The second electron miniband of a nonpolar ZnO/MgZnO superlattice with six layers in 9.4 nm

At zero in-plane momentum, an electron's envelope u(z) has H = −(d/dz) p (d/dz) + V, with p = (38.1/m) meV nm² for a relative mass m. These model layers repeat without end:

layer | material | d (nm) | V (meV) | m
1 | Mg0.3Zn0.7O | 1.2 | 420 | 0.3
2 | ZnO | 2.5 | 0 | 0.24
3 | Mg0.3Zn0.7O | 1.2 | 420 | 0.3
4 | ZnO | 2 | 0 | 0.24
5 | Mg0.3Zn0.7O | 0.5 | 420 | 0.3
6 | ZnO | 2 | 0 | 0.24

Enclose miniband 2 for all Bloch vectors, in meV.

All bounds are rounded outwards (lower ones down, upper ones up). Widths, gaps and percentages come from the printed bounds.

A free (Neumann) cut lets u jump, so it can only lower the levels. A hard (Dirichlet) one forces u = 0, and can only raise them. Neither leaves any dependence on the Bloch vector. Cutting all six interfaces leaves boxes with levels V + p(jπ/d)², from j = 0 if free and j = 1 if hard. Here p ≈ 127, 159, 127, 159, 127, 159 and pπ²/d² ≈ 870, 251, 870, 392, 5014, 392. Rounded outwards, the free levels start 0, 0, 0 and the hard ones 251, 392, 392.

Cutting through the middles of layers 1, 3 and 5 leaves three wells.

between layers | lowest free levels ≥ | lowest hard levels ≤
1 and 3 | 86.3, 326.7 | 121.5, 487.2
3 and 5 | 88.8, 404.5 | 194.8, 782.2
5 and 1 | 88.8, 404.5 | 194.8, 782.2

Sorted, these put miniband 2 in [88.8, 194.8] and miniband 3 above 88.8, which doesn't separate them.

Each level is certified by a count. A layer's solution with end values u and w gives ⟨H − E⟩ = a(u² + w²) − 2buw, where q = √(|E − V|/p), a = pq cot qd and b = pq/sin qd (hyperbolic if E < V). Adding these forms gives an exact Schur complement, a cyclic matrix in which neighbouring interfaces couple by −b (the last by +b if u is antiperiodic). So the levels below E number Σ ⌊qd/π⌋, over layers with E > V, plus that matrix's negative pivots (Wittrick–Williams).

By Floquet theory the bottom of miniband 2 is the second antiperiodic level. At E = 99.1, with p and q unrounded in the later columns:

layer | E − V | q | qd | a | b
1 | −320.9 | 1.5896 | 1.907 | 210.9753 | 61.2884
2 | 99.1 | 0.7901 | 1.975 | −53.6883 | 136.4352
3 | −320.9 | 1.5896 | 1.907 | 210.9753 | 61.2884
4 | 99.1 | 0.7901 | 1.580 | −1.1786 | 125.4333
5 | −320.9 | 1.5896 | 0.795 | 305.3585 | 229.1058
6 | 99.1 | 0.7901 | 1.580 | −1.1786 | 125.4333

From the interface before layer 1, the diagonal is 209.7967, 157.2870, 157.2870, 209.7967, 304.1799, 304.1799 and the corner entry 125.4333. These rounded entries have pivots 210, 139, 23.7, 51.6, −1.0, 12.8, of the same signs as the exact ones, so the count is 0 + 1 = 1 and the bottom is above 99.1.

The top of miniband 2 is the second periodic level. At E = 113.4:

layer | E − V | q | qd | a | b
1 | −306.6 | 1.5538 | 1.865 | 207.039 | 62.665
2 | 113.4 | 0.8452 | 2.113 | −80.821 | 156.634
3 | −306.6 | 1.5538 | 1.865 | 207.039 | 62.665
4 | 113.4 | 0.8452 | 1.690 | −16.119 | 135.137
5 | −306.6 | 1.5538 | 0.777 | 303.155 | 230.141
6 | 113.4 | 0.8452 | 1.690 | −16.119 | 135.137

From the interface before layer 1, the diagonal is 190.920, 126.218, 126.218, 190.920, 287.036, 287.036 and the corner entry −135.137. These rounded entries have pivots 191, 106, −106, 228, 207, −0.34, of the same signs as the exact ones, so the count is 0 + 2 = 2 and the top is below 113.4.

Bisecting on the same count gives the levels for each choice of cut:

cut at | bottom ≥ | top ≤ | excess over the last row's width | time
every interface | 0 | 392 | 2647% | –
every barrier | 88.8 | 194.8 | 643% | 0.3 s
middle of layer 1 only | 98.1 | 114.7 | 16% | 75 ms on average
middle of layer 2 only | 99.1 | 170.6 | 401% | –
middle of layer 3 only | 98.1 | 114.7 | 16% | –
middle of layer 4 only | 98.6 | 132.8 | 140% | –
middle of layer 5 only | 97.2 | 170.6 | 414% | –
middle of layer 6 only | 98.6 | 132.8 | 140% | –
no cut | 99.10 | 113.37 | – | 59 ms

With no cut, the bottom is also at most 99.11 and the top at least 113.36, so the width lies in [14.25, 14.27]. Miniband 1 ends in [97.23, 97.24], so the gap below lies in [1.86, 1.88]. Miniband 3 starts in [170.59, 170.60], so the gap above lies in [57.22, 57.24].